Order of two Bloch levels at X in a square lattice with plane group p4mm

A particle in the infinite continuum has H = −∇² + V, with

V = 2 C₁ + 0.8 C₂
C₁ = cos 2x cos y + cos x cos 2y
C₂ = cos 3x + cos 3y

Lengths are in units of a/2π and energies of (2πħ/a)²/2m, for a square of side a. Reciprocal vectors G = (h, j) have integer entries, and |G|² = h² + j².

At Bloch vector k = (1/2, 0), sector A is even under (x, y) → (−x, y) and (−x, −y). Sector B is odd under (−x, y) and (−x, −y). Bound their lowest levels, E_A and E_B, and Δ = E_B − E_A.

Bounds are rounded outwards (lower ones down, upper ones up), and each term in a sum's upper bound is rounded up. Percentages, and bounds on Δ for this V, come from the printed numbers.

Term by term, V ≥ v = −(2×2 + 0.8×2) = −5.6.

Sector A has symmetrized waves of kinetic energy 0.25, 1.25, 2.25, …, of which eight are needed.

function | kinetic energy t | mean square
f₁ = cos(x/2) | 0.25 | 1/2
f₂ = cos(3x/2) cos y | 3.25 | 1/4
f₃ = cos(x/2) cos 2y | 4.25 | 1/4
f₄ = cos(5x/2) | 6.25 | 1/2
f₅ = cos(3x/2) cos 2y | 6.25 | 1/4
f₆ = cos(5x/2) cos y | 7.25 | 1/4
f₇ = cos(x/2) cos 3y | 9.25 | 1/4
f₈ = cos(7x/2) | 12.25 | 1/2

C₁f₁ = (1/2) f₂ + (1/2) f₃ + (1/2) f₅ + (1/2) f₆
C₂f₁ = (1/2) f₄ + f₇ + (1/2) f₈
Vf₁ = f₂ + f₃ + 0.4 f₄ + f₅ + f₆ + 0.8 f₇ + 0.4 f₈

So f₁ has energy θ = 0.25, and squared couplings (after normalization) w₂ = 1²/2 = 0.5, w₃ = 1²/2 = 0.5, w₄ = 0.4² = 0.16, w₅ = 1²/2 = 0.5, w₆ = 1²/2 = 0.5, w₇ = 0.8²/2 = 0.32 and w₈ = 0.4² = 0.16. W = V − v is nonnegative with mean 5.6 in f₁, so Cauchy–Schwarz gives W ≥ |Wf₁⟩⟨Wf₁|/⟨f₁, Wf₁⟩ (Aronszajn). This rank-one term lifts the lowest level of −∇² + v from −5.35 to at least E, for any E between that and the next level, −4.35, at which Σ w/(t + v − E) ≤ 5.6²/(E + 5.35) − 5.6. At E = −4.36 the left side is 0.5/2.01 + 0.5/3.01 + 0.66/5.01 + 0.5/6.01 + 0.32/8.01 + 0.16/11.01 ≤ 0.249 + 0.167 + 0.132 + 0.084 + 0.040 + 0.015 = 0.687 and the right is at least 26.076, so E_A ≥ −4.36. V averages 0.4 in f₂, so f₁ + u f₂ has energy (0.25 + u + 1.825 u²)/(1 + 0.5 u²), and u = −0.28 gives E_A ≤ 0.11.

Sector B starts at t = 0.25, 1.25, 2.25, …, of which eight are needed.

function | t | mean square
g₁ = sin(x/2) | 0.25 | 1/2
g₂ = sin(3x/2) cos y | 3.25 | 1/4
g₃ = sin(x/2) cos 2y | 4.25 | 1/4
g₄ = sin(5x/2) | 6.25 | 1/2
g₅ = sin(3x/2) cos 2y | 6.25 | 1/4
g₆ = sin(5x/2) cos y | 7.25 | 1/4
g₇ = sin(x/2) cos 3y | 9.25 | 1/4
g₈ = sin(7x/2) | 12.25 | 1/2

C₁g₁ = −(1/2) g₂ − (1/2) g₃ + (1/2) g₅ + (1/2) g₆
C₂g₁ = −(1/2) g₄ + g₇ + (1/2) g₈
Vg₁ = −g₂ − g₃ − 0.4 g₄ + g₅ + g₆ + 0.8 g₇ + 0.4 g₈

Here θ = 0.25, and w₂ = 1²/2 = 0.5, w₃ = 1²/2 = 0.5, w₄ = 0.4² = 0.16, w₅ = 1²/2 = 0.5, w₆ = 1²/2 = 0.5, w₇ = 0.8²/2 = 0.32 and w₈ = 0.4² = 0.16. Now W has mean 5.6, and E = −4.36 lies between −5.35 and −4.35. The sum is 0.5/2.01 + 0.5/3.01 + 0.66/5.01 + 0.5/6.01 + 0.32/8.01 + 0.16/11.01 ≤ 0.249 + 0.167 + 0.132 + 0.084 + 0.040 + 0.015 = 0.687, against 5.6²/0.99 − 5.6 ≥ 26.076, so E_B ≥ −4.36. V averages −0.4 in g₂, so g₁ + u g₂ has energy (0.25 − u + 1.425 u²)/(1 + 0.5 u²), and u = 0.36 gives E_B ≤ 0.08.

So far −4.47 ≤ Δ ≤ 4.44, which leaves the order open. Now let P project on a sector's n functions of least kinetic energy, listed above or not. Ritz's upper bound ignores the rest. Schur's lower bound keeps the couplings to them, but lowers V to −5.6 among them. Aronszajn's lowers W = V + 5.6 ≥ 0 to WP(PWP)⁻¹PW, and also bounds the second level, which Temple's inequality needs.

sector | n | Ritz (upper) | Schur | Aronszajn | Temple | (upper − best lower)/splitting | time
A | 1 | 0.25 | −4.36 | −4.36 | no bound | 780% | 2 ms
A | 3 | 0.25 | −2.70 | −2.49 | no bound | 464% | 2 ms
A | 7 | −0.08 | −0.35 | −0.33 | −0.71 | 42% | 2 ms
A | 16 | −0.1626 | −0.1680 | −0.1678 | −0.2237 | 0.88% | 2 ms
A | 37 | −0.1663302 | −0.1663366 | −0.1663365 | −0.1665271 | 0.0011% | 3 ms
B | 1 | 0.25 | −4.36 | −4.36 | no bound | 780% | 2 ms
B | 3 | 0.25 | −2.76 | −2.51 | no bound | 467% | 2 ms
B | 7 | −0.41 | −1.11 | −0.99 | −6.02 | 98% | 2 ms
B | 16 | −0.738 | −0.763 | −0.761 | −1.135 | 3.9% | 2 ms
B | 37 | −0.757055 | −0.757115 | −0.757114 | −0.759582 | 0.010% | 3 ms
B | 82 | −0.75710889 | −0.75710890 | −0.75710890 | −0.75710903 | 1.7×10⁻⁶% | 8 ms

Hence −0.59077870 ≤ Δ ≤ −0.59077239, and B is lower. Among all the levels at this k (uncertified), E_A is band 2 and E_B is band 1.

First-order perturbation theory gives Δ = 0, missing the splitting. Second order gives 0.25 − 0.5/3 − 0.5/4 − 0.66/6 − 0.5/7 − 0.32/9 − 0.16/12 ≈ −0.272 for A, which is provably too low, by about 18% of |Δ|. For B it gives 0.25 − 0.5/3 − 0.5/4 − 0.66/6 − 0.5/7 − 0.32/9 − 0.16/12 ≈ −0.272, which is provably too high, by about 82% of |Δ|.

By Hellmann–Feynman, ⟨C⟩ is a level's slope in that term's amplitude. Every term has mean 0 in f₁ and g₁. The means in the converged states are uncertified, and the last column is proved.

term | mean in state A | in state B | Δ without the term
C₁ | −0.31 | −0.97 | [−0.000001, 0.000001]
C₂ | −0.17 | −0.61 | [−0.236, −0.235]